A Landau-level droplet of six spin-polarized fermions at L = 40 with dipolar repulsion: bounds from smaller clusters

Six spin-polarized fermions in the plane are restricted to one Landau level, with orbitals of angular momentum 0, 1, 2, … and total angular momentum L = 40, which leaves 612 states. A pair of relative angular momentum m (odd) has the energy V_m = 2(2m − 3)!!/(2m)!!, which is 1/r³ in the lowest level, scaled. Bound the least interaction energy E.

Bounds are rounded outwards (lower ones down, upper ones up), the certificate's constant down, and the first term of each S(x) up. Gaps come from the printed numbers.

The energy is Σ V_m n_m, where n_m ≥ 0 is the mean number of pairs with that m, so conditions on the n_m bound it from below. The m of the 15 pairs sum to 6/2 times the part of L that isn't in the centre of mass, so Σ m n_m ≤ 6·40/2 = 120, a mean m ≤ 8. The optimum, on the convex hull of V_m, is n₇ = 7.5 and n₉ = 7.5, with V₇ = 33/1024 and V₉ = 715/32768, so E ≥ 7.5·(33/1024) + 7.5·(715/32768) → 0.40.

The guiding-centre structure factor at wave number √x is a mean square. Averaged over directions, that says S(x) = 3 exp(x/2) + Σ n_m L_m(x) ≥ 0, with Laguerre's L_m. With the first term rounded up, that optimum has S(0.4) ≈ 3.67 + 7.5·(−0.458) + 7.5·(−0.492) ≈ −3.5. Imposing it at 19 points up to x = 5 gives 0.73, at n₃ ≈ 1.55, n₅ ≈ 9.16, n₁₅ ≈ 1.68 and n₁₇ ≈ 2.61 (rounded afterwards). The rounded certificate is V_m ≥ 0.1845 − 0.01192 m + 0.1499 L_m(0.5) + 0.006511 L_m(0.6) for m = 1, 3, …, 39, so E ≥ 15·0.1845 − 0.01192·120 − 0.1499·3.86 − 0.006511·4.05 ≥ 0.73.

Clusters give another bound. Let e_k(M) be the least energy of k particles with angular momentum M. Any k of the six have the same energy per pair as the whole, and a mean internal M ≤ 40(k − 1)/5, so the lower convex hull of e_k over all M ≤ 40 bounds that energy. Only M near the mean are listed, but the hull also takes in the others, bounded by diagonalization or by the hull for k − 1.
k = 3, mean M ≤ 16: for M = 11 to 21, e₃ ≥ 0.2473, 0.1508, 0.1508, 0.1508, 0.1009, 0.1009, 0.1009, 0.0739, 0.0739, 0.0739, 0.0571. The hull rests on M = 15 and 18, so E ≥ (15/3)·[(2/3)·0.1009 + (1/3)·0.0739] ≥ 0.45.
k = 4, mean M ≤ 24: for M = 19 to 29, e₄ ≥ 0.4062, 0.3938, 0.3708, 0.2854, 0.2854, 0.2782, 0.2782, 0.2098, 0.2098, 0.2064, 0.2064. The hull rests on M = 22 and 26, so E ≥ (15/6)·[(1/2)·0.2854 + (1/2)·0.2098] ≥ 0.61.
k = 5, mean M ≤ 32: for M = 27 to 37, e₅ ≥ 1.0551, 1.0537, 1.0416, 0.5777, 0.5777, 0.5645, 0.5443, 0.4983, 0.4527, 0.4527, 0.4347. The hull rests on M = 30 and 35, so E ≥ (15/10)·[(3/5)·0.5777 + (2/5)·0.4527] ≥ 0.79.

From above, the best single configuration, in the orbitals 0, 6, 7, 8, 9, 10, has n₁, n₃, …, n₁₅ ≈ 1.36, 3.25, 2.96, 1.40, 0.94, 1.00, 1.37, 1.46 and, from all its unrounded n_m, E ≤ 2.06. Diagonalization gives 0.42, 4.75, 2.15, 1.44, 1.51, 1.44, 1.15, 0.85 and E ≤ 1.27, with one unit of L in the centre of mass.
bound | largest matrix | E ≥ | gap/1.27 | time
pairs | 1 | 0.40 | 69% | –
pairs and S(x) | 1 | 0.73 | 43% | 20 ms
k = 3 | 37 | 0.45 | 65% | 20 ms
k = 4 | 225 | 0.61 | 52% | 60 ms
k = 5 | 674 | 0.79 | 38% | 0.3 s

For L = 37 to 42, the best of these methods, rerun at each L, put E in [0.92, 1.71], [0.85, 1.71], [0.82, 1.27], [0.79, 1.27], [0.76, 1.25], [0.73, 1.23].